Sturmian bounds for H₅⁴⁺ as an uneven chain

Nuclei 1–5, each of charge 1, are fixed on the z axis at 0, 2.25, 3.75, 5.25 and 8.25. An electron in ℝ³, at distances r₁, …, r₅ from them, has H = −½Δ − 1/r₁ − … − 1/r₅ in atomic units. We enclose its ground energy E.

Bounds are rounded outwards (lower ones down, upper ones up), and the ratios Mv/v up for E's lower bound and down for its upper one. Gaps and percentages of −E come from the printed bounds.

The point group is C∞v, and no two sites are equivalent. The table gives the distances Rᵢⱼ, the potential of the other charges Zⱼ, and ⟨H⟩ (rounded up) in each nucleus's own 1s orbital. Distances, overlaps and matrices are shown rounded, but used unrounded.
site | to 1 | to 2 | to 3 | to 4 | to 5 | Σ Zⱼ/Rᵢⱼ | 1s energy
1 | 0 | 2.25 | 3.75 | 5.25 | 8.25 | 1.02 | −1.50
2 | 2.25 | 0 | 1.5 | 3 | 6 | 1.61 | −2.00
3 | 3.75 | 1.5 | 0 | 1.5 | 4.5 | 1.82 | −2.15
4 | 5.25 | 3 | 1.5 | 0 | 3 | 1.52 | −1.93
5 | 8.25 | 6 | 4.5 | 3 | 0 | 0.843 | −1.33
Site 3 gives E ≤ −2.15, and merging all 5 units of charge gives E ≥ −12.5.

In the inner product of −½Δ + k²/2, k/rᵢ = Σₙ Pᵢₙ/n, where Pᵢₙ projects on the n² Sturmians of shell n about site i (hydrogen orbitals, all with exponent k). So H ≥ −k²/2 exactly when K = Σ ZᵢPᵢₙ/n is at most k (Birman–Schwinger). Past shell N, replacing 1/n by 1/(N+1) raises K and gives a lower bound on E, while replacing it by 0 gives an upper bound. As Σₙ Pᵢₙ = 1, either leaves a finite matrix.

For N = 1, K ≤ 2.5 + ½Σ ZᵢPᵢ₁, and that sum's nonzero eigenvalues are those of Mᵢⱼ = S(Rᵢⱼ)Zⱼ, with the overlap S(R) = (1+kR)e^(−kR). For a positive v, the top one lies between the least and greatest (Mv)ᵢ/vᵢ (Collatz–Wielandt). At k = 3.1, S(1.5) = 0.054, S(2.25) = 0.0075, S(3) = 0.00094 and the rest are under 0.0005. Here are M and a v:
M | 1 | 2 | 3 | 4 | 5 | v | Mv/v
1 | 1 | 0.007 | <0.001 | <0.001 | <0.001 | 1 | 1.008
2 | 0.007 | 1 | 0.054 | 0.001 | <0.001 | 1 | 1.063
3 | <0.001 | 0.054 | 1 | 0.054 | <0.001 | 1 | 1.109
4 | <0.001 | 0.001 | 0.054 | 1 | 0.001 | 1 | 1.056
5 | <0.001 | <0.001 | <0.001 | 0.001 | 1 | 1 | 1.001
So K ≤ 2.5 + 1.109/2 ≤ 3.1, and E ≥ −4.805.
For the upper bound, K ≥ Σ ZᵢPᵢ₁. At k = 1.5, S(1.5) = 0.343, S(2.25) = 0.150, S(3) = 0.061, S(3.75) = 0.024, S(4.5) = 0.0091, S(5.25) = 0.0034, S(6) = 0.0012 and the rest are under 0.0005. Here are M and a v:
M | 1 | 2 | 3 | 4 | 5 | v | Mv/v
1 | 1 | 0.150 | 0.024 | 0.003 | <0.001 | 1 | 1.554
2 | 0.150 | 1 | 0.343 | 0.061 | 0.001 | 3 | 1.567
3 | 0.024 | 0.343 | 1 | 0.343 | 0.009 | 4 | 1.519
4 | 0.003 | 0.061 | 0.343 | 1 | 0.061 | 3 | 1.518
5 | <0.001 | 0.001 | 0.009 | 0.061 | 1 | 0 | –
So K reaches 1.518 ≥ 1.5, and E ≤ −1.125.

More shells, with k tuned, give these bounds in interval arithmetic. Only functions invariant under C∞v are needed, as the ground state is positive.
N | functions | tail 5/(N+1) | lower | upper | gap/(−E) | time
1 | 5 | 5/2 | −4.63 | −1.15 | 151% | 40 ms
2 | 15 | 5/3 | −3.09 | −1.53 | 68% | 30 ms
3 | 30 | 5/4 | −2.64 | −1.81 | 36% | 30 ms
4 | 50 | 1 | −2.47 | −1.97 | 22% | 30 ms
6 | 105 | 5/7 | −2.35 | −2.19 | 6.9% | 50 ms
8 | 180 | 5/9 | −2.326 | −2.273 | 2.3% | 70 ms
12 | 390 | 5/13 | −2.316 | −2.302 | 0.61% | 0.2 s
16 | 680 | 5/17 | −2.3127 | −2.3074 | 0.23% | 0.6 s
20 | 1050 | 5/21 | −2.3119 | −2.3089 | 0.13% | 1.8 s
From N = 12 to 20 the gap falls like N^−3.0. The upper bound passes site 3's −2.15 by N = 6. An uncertified Ritz calculation in 251 Gaussians gives −2.3108.

A cut only misprices the weight beyond it. Here, uncertified, are the N = 20 trial state's weights ⟨Pᵢₙ⟩ in percent, the Gaussians' ⟨1/rᵢ⟩ = −∂E/∂Zᵢ, and the same derivative of the N = 2 lower bound.
site | n=1 | 2 | 3 | 4 | 5 | 6 | 7 | 8 | n>8 | ⟨1/rᵢ⟩ | at N=2
1 | 0.4 | 2.2 | 8.9 | 20.1 | 24.7 | 18.6 | 10.2 | 5.1 | 9.8 | 0.293 | 0.703
2 | 27.0 | 28.9 | 25.4 | 11.2 | 3.8 | 1.2 | 0.7 | 0.4 | 1.4 | 0.774 | 1.11
3 | 59.6 | 27.3 | 10.3 | 0.7 | 1.1 | 0.3 | 0.1 | 0.1 | 0.5 | 1.11 | 1.60
4 | 19.6 | 26.8 | 28.0 | 15.0 | 5.3 | 2.0 | 1.0 | 0.5 | 1.8 | 0.686 | 1.08
5 | <0.1 | 0.2 | 1.6 | 6.9 | 16.5 | 22.9 | 19.6 | 12.0 | 20.3 | 0.223 | 0.697
So ⟨−½Δ⟩ ≈ −2.311 + 0.293 + 0.774 + 1.11 + 0.686 + 0.223 ≈ 0.78. Cutting only some sites from 16 shells to 2 drops the lower bound from −2.313 to −2.600 for {5} (12% of −E), −2.541 for {1} (9.9%), −2.373 for {4} (2.6%), −2.356 for {2} (1.9%) and −2.321 for {3} (0.35%).

Multiplying every length by t, at N = 16, with the nuclear repulsion U ≥ 3.411/t:
t | E | gap/(−E) | E + U at least
0.25 | [−5.3661, −5.3645] | 0.030% | 8.27
0.5 | [−3.6033, −3.6007] | 0.072% | 3.21
0.75 | [−2.7922, −2.7884] | 0.14% | 1.75
1 | [−2.3127, −2.3074] | 0.23% | 1.09
1.25 | [−1.9924, −1.9852] | 0.36% | 0.736
1.5 | [−1.7623, −1.7530] | 0.53% | 0.511
2 | [−1.455, −1.439] | 1.1% | 0.250
E rises with t (Lieb–Simon), so each row's lower bound holds out to the next, starting from −12.5 at t = 0. That keeps E + U above hydrogen's −0.5 for all t ≤ 2.